Which of P, Q, G, T1 and T2 are needed: 9 electrons in 7 orbitals of ON···H···H with H1 1.10 Å from N and 1.48 Å from H4

The reacting complex ON···H···H, with H1 1.10 Å from N and 1.48 Å from H4, in a straight line. It lies in the xy plane. Bond lengths in Å: N–O 1.20. We keep 9 electrons in 7 localized ROHF/6-31G* orbitals of the doublet, and freeze the other 8. Filled in the mean field: 1 = sp(N), 2 = p(O), 3 = πz(N–O), 4 = σ(H1–N). Half filled: 5 = s(H4). Empty: 6 = πz*(N–O), 7 = σ*(H1–N).

H = Σ h_pq E_pq + ½ Σ (pq|rs)(E_pq E_rs − δ_qr E_ps), where E_pq = a_p†a_q + b_p†b_q, and a and b annihilate up and down electrons. Our bounds are for this finite model, defined by these rounded integrals, with h_pq = h_qp, (pq|rs) = (qp|rs) = (rs|pq) and all others zero. Repulsion integrals under 15 were replaced by their mean field. All energies are in millihartree.
h11 = −4231, h22 = −4002, h33 = −4171, h44 = −4319, h55 = −2278, h66 = −4025, h77 = −3267, h12 = 95, h14 = −238, h15 = −96, h17 = 53, h24 = −190, h25 = −87, h27 = 8, h36 = −135, h45 = 311, h47 = 492, h57 = −423
(11|11) = 796, (11|22) = 340, (11|33) = 450, (11|44) = 507, (11|55) = 215, (11|66) = 547, (11|77) = 488, (22|22) = 787, (22|33) = 572, (22|44) = 331, (22|55) = 186, (22|66) = 530, (22|77) = 322, (33|33) = 581, (33|44) = 413, (33|55) = 195, (33|66) = 571, (33|77) = 388, (44|44) = 738, (44|55) = 300, (44|66) = 477, (44|77) = 658, (55|55) = 597, (55|66) = 206, (55|77) = 335, (66|66) = 613, (66|77) = 447, (77|77) = 642
(13|13) = 29, (14|14) = 27, (16|16) = 62, (17|17) = 34, (23|23) = 24, (26|26) = 17, (27|27) = 15, (34|34) = 16, (36|36) = 184, (45|45) = 26, (46|46) = 27, (47|47) = 169, (57|57) = 39, (67|67) = 18
(11|14) = 19, (11|15) = 50, (11|24) = 16, (11|27) = −23, (11|36) = 154, (11|45) = −66, (11|47) = −137, (11|57) = 70, (22|15) = 17, (22|17) = 16, (22|24) = 18, (22|25) = 58, (22|27) = 59, (22|36) = −167, (22|45) = −31, (22|47) = −46, (22|57) = 42, (33|15) = 23, (33|24) = 20, (33|25) = 32, (33|27) = 20, (33|36) = −54, (33|45) = −47, (33|47) = −84, (33|57) = 53, (44|14) = 37, (44|17) = −51, (44|27) = −41, (44|36) = 118, (44|45) = −73, (44|47) = −31, (44|57) = 65, (55|15) = −33, (55|25) = −35, (55|36) = 23, (55|45) = 50, (55|47) = 35, (55|57) = −80, (66|14) = 16, (66|15) = 27, (66|24) = 18, (66|25) = 27, (66|45) = −59, (66|47) = −114, (66|57) = 63, (77|14) = 21, (77|17) = −40, (77|27) = −41, (77|36) = 102, (77|45) = −48, (77|57) = 50
(13|16) = 42, (14|17) = −26, (14|36) = 16, (14|47) = −17, (15|47) = −15, (16|34) = 15, (16|46) = 22, (16|67) = −15, (23|26) = −19, (24|47) = −22, (25|36) = −22, (27|36) = −36, (34|46) = 20, (36|45) = −21, (36|47) = −46, (36|57) = 16, (45|47) = 37, (45|57) = −24, (46|67) = −20, (47|57) = −26

We want the energy E of the lowest doublet to within 5. In which order should the standard conditions be added, and which make others redundant? The variational 2-RDM (two-electron reduced density matrix) lower bound, or bootstrap, is a semidefinite program. Its unknowns are the one- and two-body moments (expectation values), and it minimizes ⟨H⟩ under conditions that the true state meets. The moments that it finds, the minimizer, need not be those of any state. They can be taken real, and averaged over spin rotations and the changes of orbitals' signs that leave H unchanged. For an open shell, averaging over rotations makes the program smaller but the bound weaker. They obey the sum rules ⟨N⟩ = 9, ⟨E_pq N⟩ = 9⟨E_pq⟩ and ⟨S²⟩ = ¾. The usual conditions are ⟨O†O⟩ ≥ 0 for every O that removes two electrons (the P condition), adds two (Q) or moves one (G), and each splits into a singlet and a triplet block by the spin of O. We start with Q alone. We leave aside doublet T2, which is by far the largest block. At each step we try several further conditions, and keep the cheapest that meets the target, or else the cheapest that gains at least two thirds as much as the best.

For orbital 1, say, α1 = a1†a1, β1 = b1†b1, α1′ = 1 − α1, n1 = E11, m1 = 2 − n1, q1 = n1 − 1, S1 is its spin, and z1, s1 and d1 project on zero, single and double occupation. A configuration lists the number of electrons in each orbital. The upper bound comes from a truncated configuration-interaction (CI) trial state, here CISD (up to two electrons moved from 2222100), at −20867.279. Its main configurations, with their weights rounded down, are 2222100 93.3%, 2202120 4.2%, 2220102 0.78%, 0222120 0.24%, 2221101 0.18%, 2112111 0.17%. We build several such states with the help of full CI, which is affordable here, and pick one with a small error. Full CI also guides the search, by showing how much is left to gain. Numbers are computed in floating point unless they are called proved. Proved bounds are rounded outwards. Unproved energies and gains can be off by 1 in their last digit, as we round them so that they add up. Working uses the printed numbers, an expectation value given without working uses the unrounded moments, and a 0 may be a small number rounded.

Step 1. Q alone gives −21963.551, which leaves a gap of 1096.272. We show a few of the moments, rounded, in units of 10⁻³. We mostly pick ones that differ a lot from the trial state's, or that a test below depends on.
moment | meaning | trial state | minimizer
n7 | electrons in σ*(H1–N) | 25 | −720
s5 | s(H4) singly occupied | 995 | 76
S2·S7 | spin correlation of p(O) and σ*(H1–N) | −1 | −556
S6·S7 | spin correlation of πz*(N–O) and σ*(H1–N) | 0 | 1279
E74 | an electron from σ(H1–N) to σ*(H1–N) | 10 | 18
E75 | an electron from s(H4) to σ*(H1–N) | 10 | 614
E54n7 | an electron from σ(H1–N) to s(H4), times electrons in σ*(H1–N) | 5 | 413
Against the trial state, the minimizer changes the terms of H that move no electrons by −132.17. Among the others, it saves most on moving an electron from s(H4) to σ*(H1–N) (−247.94), then an electron from σ(H1–N) to σ*(H1–N) (−169.42), then an electron from p(O) to σ*(H1–N) (−128.97).

To find the numbered tests, we scan thousands of simple inequalities at the minimizer, and pick a few that it breaks, favouring short ones with a large estimated gain.

(1) The spin of σ*(H1–N) can't pair fully with p(O) and s(H4) at once. They have spin j ≤ 1, and its product with a spin ½ is at least −(j + 1)/2. So S7·(S2 + S5) ≥ −s7.
⟨s7 + S2·S7 + S5·S7⟩ = −1166 + (−556) + (−237) = −1959, which is impossible. The trial state gives 3.6.

(2) This tests the amplitude for moving an electron from σ(H1–N) to s(H4) with the P operators u = a4b7 and v = a5b7.
⟨u†u⟩ = ⟨α4β7⟩ = ⟨β7 − α4′β7⟩ = −360 − 20 = −380, which is already impossible
⟨v†v⟩ = ⟨α5β7⟩ = −352, which is already impossible
⟨u†v⟩ = ⟨a5†a4β7⟩ = 151
For O = u − v, ⟨O†O⟩ = −380 + (−352) − 2(151) = −1034, which is impossible. The trial state gives 8.5.

Erdahl's T1 condition is ⟨O†O + OO†⟩ ≥ 0 for any sum O of products of three annihilators. The three-body terms cancel. T2 is like T1, but for products of a creator followed by two annihilators. Doublet or quartet limits O to that spin.
A condition's cost is its number of Lagrange multipliers: one for an equation or inequality, and r(r + 1)/2 for each spin block with r rows, which makes 3724 for P, Q and G. Its least eigenvalue is that of its matrix at the current minimizer, in the moments' units, with a row for each distinct product of operators. Its gain is the rise in the bound when we add it and solve again.
condition | cost | least eigenvalue | gain
singlet P | 406 | −1194 | 636.109
triplet P | 231 | −661 | 413.066
singlet G | 1225 | −2205 | 935.403
triplet G | 1225 | −2112 | 757.013
doublet T1 | 6328 | −1314 | 1023.399
quartet T1 | 630 | −748 | 459.314
quartet T2 | 10878 | −2152 | 828.467
We keep singlet G, and the gap falls to 160.869.

Step 2.
moment | meaning | trial state | minimizer
n6 | electrons in πz*(N–O) | 98 | 1012
n7 | electrons in σ*(H1–N) | 25 | −459
S1·S7 | spin correlation of sp(N) and σ*(H1–N) | 0 | −47
S3·S7 | spin correlation of πz(N–O) and σ*(H1–N) | 0 | −6
E63 | an electron from πz(N–O) to πz*(N–O) | 22 | 57

(3) This tests a diagonal element of P on πz(N–O) and σ*(H1–N), with u = a3a7.
⟨u†u⟩ = ⟨α3α7⟩ = ⟨α7 − α3′α7⟩ = −230 − (−1) = −229, which is impossible. The trial state gives 11.8.

(4) An odd number of electrons in sp(N), πz(N–O) and σ*(H1–N) leaves a net spin. With Y = m1 + m3 − n7 − 1 and T = S1 + S3 + S7, Y + 2Tz is odd, so its square is at least 1, and averaging over rotations gives 3Y² + 4T² ≥ 3.
⟨Y²⟩ = ⟨1 − m1 − m3 + 3 n7 + 2 z1 + 2 z3 + 2 d7 + 2 m1m3 − 2 m1n7 − 2 m3n7⟩ = 1000 − 194 − 54 + 3(−459) + 2(3) + 2(4) + 2(434) + 2(9) − 2(−61) − 2(−13) = 423
⟨T²⟩ = ⟨¾ s1 + ¾ s3 + ¾ s7 + 2 S1·S3 + 2 S1·S7 + 2 S3·S7⟩ = ¾(187) + ¾(46) + ¾(−1327) + 2(1) + 2(−47) + 2(−6) = −924.5
⟨3Y² + 4T² − 3⟩ = 3(423) + 4(−924.5) − 3000 = −5429, which is impossible. The trial state gives 268.

condition | cost | least eigenvalue | gain
singlet P | 406 | −244 | 96.795
triplet P | 231 | −266 | 127.432
triplet G | 1225 | −740 | 140.721
doublet T1 | 6328 | −263 | 139.087
quartet T1 | 630 | −274 | 134.705
quartet T2 | 10878 | −856 | 146.249
We keep triplet P, and the gap falls to 33.437.

Step 3.
moment | meaning | trial state | minimizer
d7 | σ*(H1–N) doubly occupied | 9 | 2
n6 | electrons in πz*(N–O) | 98 | 359
S2·S5 | spin correlation of p(O) and s(H4) | 0 | −87
S4·S7 | spin correlation of σ(H1–N) and σ*(H1–N) | −1 | −19
E74² | a pair from σ(H1–N) to σ*(H1–N) | −172 | −310

(5) This tests the amplitude for moving a pair from σ(H1–N) to σ*(H1–N) with the G operators u = b4†a7 and v = b7†a4.
⟨u†u⟩ = ⟨β4′α7⟩ = 5
⟨v†v⟩ = ⟨α4β7′⟩ = ⟨1 − α4′ − β7 + α4′β7⟩ = 1000 − 38 − 20 + 5 = 947
⟨u†v⟩ = ⟨−a7†b7†b4a4⟩ = 155
For O = 7u − v, ⟨O†O⟩ = 49(5) + 947 − 14(155) = −978, which is impossible. The trial state gives 239.

(6) This tests the amplitude for moving a pair from σ(H1–N) to σ*(H1–N) with the P operators u = a7b7 and v = a4b4.
⟨u†u⟩ = ⟨α7β7⟩ = 2
⟨v†v⟩ = ⟨α4β4⟩ = ⟨1 − α4′ − β4′ + α4′β4′⟩ = 1000 − 38 − 38 + 28 = 952
⟨u†v⟩ = ⟨a7†b7†b4a4⟩ = −155
For O = 6u + v, ⟨O†O⟩ = 36(2) + 952 + 12(−155) = −836, which is impossible. The trial state gives 282.

condition | cost | least eigenvalue | gain
singlet P | 406 | −78 | 7.575
triplet G | 1225 | −38 | 13.450
doublet T1 | 6328 | −81 | 13.765
quartet T1 | 630 | −17 | 7.273
quartet T2 | 10878 | −48 | 19.021
We keep triplet G, and the gap falls to 19.987.

Step 4.
moment | meaning | trial state | minimizer
d6 | πz*(N–O) doubly occupied | 46 | 6
m2 | holes in p(O) | 6 | 117
n6 | electrons in πz*(N–O) | 98 | 319
S4·S5 | spin correlation of σ(H1–N) and s(H4) | −1 | −35
E41 | an electron from sp(N) to σ(H1–N) | 4 | 58
Against the trial state, the minimizer changes the terms of H that move no electrons by +95.86. Among the others, it saves most on moving an electron from sp(N) to σ(H1–N) (−18.12), then an electron from πz(N–O) to πz*(N–O) (−16.44), then an electron from sp(N) to p(O) (−14.97).

(7) This tests the amplitude for moving a pair from πz(N–O) to πz*(N–O) with the P operators u = a6b6, v = a3b3 and w = a1b1.
⟨u†u⟩ = ⟨α6β6⟩ = 6
⟨v†v⟩ = ⟨α3β3⟩ = ⟨1 − α3′ − β3′ + α3′β3′⟩ = 1000 − 44 − 44 + 41 = 953
⟨w†w⟩ = ⟨α1β1⟩ = ⟨1 − α1′ − β1′ + α1′β1′⟩ = 1000 − 43 − 43 + 9 = 923
⟨u†v⟩ = ⟨a6†b6†b3a3⟩ = −166
⟨u†w⟩ = ⟨a6†b6†b1a1⟩ = −62
⟨v†w⟩ = ⟨a3†b3†b1a1⟩ = 14
For O = 11u + 2v + w, ⟨O†O⟩ = 121(6) + 4(953) + 923 + 44(−166) + 22(−62) + 4(14) = −3151, which is impossible. The trial state gives 617.

(8) An odd number of electrons in σ(H1–N), s(H4) and σ*(H1–N) leaves a net spin. With Y = m4 − q5 − n7 and T = S4 + S5 + S7, Y + 2Tz is odd, so 3Y² + 4T² ≥ 3.
⟨Y²⟩ = ⟨1 + m4 + n7 + 2 z4 − s5 + 2 d7 − 2 m4q5 − 2 m4n7 + 2 q5n7⟩ = 1000 + 71 + 45 + 2(17) − 945 + 2(18) − 2(4) − 2(72) + 2(−3) = 83
⟨T²⟩ = ⟨¾ s4 + ¾ s5 + ¾ s7 + 2 S4·S5 + 2 S4·S7 + 2 S5·S7⟩ = ¾(36) + ¾(945) + ¾(9) + 2(−35) + 2(0) + 2(−23) = 626.5
⟨3Y² + 4T² − 3⟩ = 3(83) + 4(626.5) − 3000 = −245, which is impossible. The trial state gives 19.7.

condition | cost | least eigenvalue | gain
singlet P | 406 | −75 | 2.671
doublet T1 | 6328 | −86 | 8.284
quartet T1 | 630 | −15 | 3.280
quartet T2 | 10878 | −17 | 6.894
We keep doublet T1, and the gap falls to 11.703.

Step 5. The unit is now 10⁻⁴.
moment | meaning | trial state | minimizer
n6 | electrons in πz*(N–O) | 978 | 2885
S2·S5 | spin correlation of p(O) and s(H4) | 4 | −608
S4·S5 | spin correlation of σ(H1–N) and s(H4) | −6 | −248
S5·S7 | spin correlation of s(H4) and σ*(H1–N) | −20 | −151
E41 | an electron from sp(N) to σ(H1–N) | 40 | 477

(9) This tests a diagonal element of T2 on s(H4) and σ*(H1–N), with u = b7†a5a7, writing (u,v) for ⟨u†v + vu†⟩.
(u,u) = ⟨α5α7β7′ + α5′α7′β7⟩ = ⟨β7 + α5α7 − α5β7 − α7β7⟩ = 187 + 51 − 151 − 147 = −60, which is impossible. The trial state gives 22.2.

(10) This tests the amplitude for moving an electron from sp(N) to s(H4) with the T1 operators u = a4a5a7 and v = a1a4a7.
(u,u) = ⟨α4α5α7 + α4′α5′α7′⟩ = ⟨α4′ − α4′α5 − α4′α7 + α5α7⟩ = 293 − 245 − 144 + 51 = −45, which is already impossible
(v,v) = ⟨α1α4α7 + α1′α4′α7′⟩ = ⟨α7 + α1′α4′ − α1′α7 − α4′α7⟩ = 187 + 15 − 36 − 144 = 22
(u,v) = ⟨a5†a1α4′ − a5†a1α7⟩ = −8 − 5 = −13
For O = 3u + v, (O,O) = 9(−45) + 22 + 6(−13) = −461, which is impossible. The trial state gives 111.

condition | cost | least eigenvalue | gain
singlet P | 406 | 16 | 0.000
quartet T1 | 630 | −60 | 0.798
quartet T2 | 10878 | −102 | 3.780
The last addition has cut the gain of singlet P from 2.671 to 0.000. We keep quartet T2, and the gap falls to 7.923.

We stop here, at our limit of five steps.

The bound falls short of the target.

T2′ extends T2 by letting each of its two squares add its own single annihilators, on any of the same orbitals, to O.
We are left with singlet Q, triplet Q, singlet G, triplet P, triplet G, doublet T1 and quartet T2, which cost 20524 and leave 7.923. For comparison, P, Q and G leave 17.316, and all nine blocks leave 7.766. Adding all of T2′ to those, at a cost of 74781, would leave 3.389.

For the member of the multiplet with Sz = S, which S₊ annihilates, instead of the average over rotations, P, Q and G alone would cost 10675 and leave an energy gap of 10.673.

For the conditions that we kept, the Lagrange multipliers write H as a constant plus terms with nonnegative expectation values (a sum-of-squares certificate, too long to print). Rounding them and the trial state, checking in exact arithmetic and rounding the result outwards proves −20875.202 ≤ E ≤ −20867.278.
Evaluating the certificate in the trial state shows where the remaining gap is, rounded so as to add up: 1.234 in singlet Q, 0.306 in triplet Q, 3.363 in singlet G, 0.533 in triplet G, 1.711 in doublet T1 and 0.776 in quartet T2. The other condition has under 0.001. Full CI gives −20870.029, so 2.750 of the gap is the trial state's own error.